Five particles with a Gaussian well in two dimensions: the lowest level of each permutation symmetry

Five particles of equal mass move in the two-dimensional continuum at zero total momentum, with H = Σpᵢ²/2m + Σv(rᵢⱼ) over 10 pairs and v(r) = −4 exp(−r²). Units are ħ = m = 1. Functions of their positions are sorted by Young diagrams, from the symmetric [5] to the antisymmetric [1,1,1,1,1]. Bound the bottom E of the spectrum for each diagram. Which orderings follow?

Bounds and ranges are rounded outwards (lower ends down, upper ends up). Gaps come from the printed numbers.

Pairs. At zero total momentum H is the sum over pairs of ap² + v with a = 2/5 (Hall–Post), so an even pair is above that operator's lowest even level, and an odd pair above its lowest odd one (0 if there is none). These are at least −1.887 and −0.313. On average, even pairs outnumber odd ones by the diagram's content, Σ(column − row).
Stars. H is also half the sum, over each choice of a central particle, of the others moving independently around it in ap² + v with a = 1/4 (Lévy-Leblond). They must fill its levels as if each column of the diagram were one kind of fermion. Let Fₙ be the sum of the lowest n states; labels such as 1p count the levels within a partial wave. A column of length n then contributes [(5 − n)Fₙ + nFₙ₋₁]/2. The lowest states are at or above −2.259 (1s), −0.826 (1p ×2) and −0.087 (2s).
diagram | content | even, odd pairs | pairs: E ≥
[5] | 10 | 10, 0 | −18.87
[4,1] | 5 | 7.5, 2.5 | −14.94
[3,2] | 2 | 6, 4 | −12.58
[3,1,1] | 0 | 5, 5 | −11.00
[2,2,1] | −2 | 4, 6 | −9.43
[2,1,1,1] | −5 | 2.5, 7.5 | −7.07
[1,1,1,1,1] | −10 | 0, 10 | −3.13
Stars beat pairs for none of these; for [1,1,1,1,1] they give 2.5 F₄ ≥ −10.00.

Upper bounds come from one determinant for each column, a product that has exactly that symmetry because the columns fill nested sets of oscillator orbitals, the lowest being exp(−r²/2s), filled in the order x, y, xx, xy, …. With Q quanta, their internal kinetic energy is (Q + 4)/2s, and their potential energy is a sum of Talmi integrals Iₖ, the means of v in the densities r²ᵏ exp(−r²/2s). As v is concave in r², any tangent α + λr² lies above it, and that solvable problem bounds E from the same side (envelope theory). The gap to the best lower bound is relative to the size of the lower bound. Where no s binds, separated particles give 0.
diagram | Q | ⟨V⟩ | s | E ≤ | envelope: E ≤ | gap
[5] | 0 | 10I₀ | 0.231 | −18.70 | −16.82 | 0.90%
[4,1] | 1 | (15/2)I₀ + (5/2)I₁ | 0.258 | −14.45 | −11.76 | 3.3%
[3,2] | 2 | (23/4)I₀ + (7/2)I₁ + (3/4)I₂ | 0.291 | −10.58 | −7.03 | 16%
[3,1,1] | 2 | 5I₀ + 5I₁ | 0.285 | −10.32 | −7.03 | 6.2%
[2,2,1] | 3 | (7/2)I₀ + (11/2)I₁ + I₂ | 0.325 | −6.68 | −2.68 | 29%
[2,1,1,1] | 4 | (19/8)I₀ + (15/2)I₁ − (17/8)I₂ + (9/4)I₃ | 0.392 | −3.93 | – | 44%
[1,1,1,1,1] | 6 | (79/8)I₁ − (19/4)I₂ + (39/8)I₃ | – | 0 | – | –

What follows. The bounds order 19 of the 21 pairs of diagrams, through chains of these steps: [5] is below [4,1]; [4,1] is below [3,2] and [3,1,1]; [3,2] and [3,1,1] are below [2,2,1] and [2,1,1,1]; [2,2,1] and [2,1,1,1] are below [1,1,1,1,1]. The step from [5] to [4,1] costs between 3.76 and 4.42.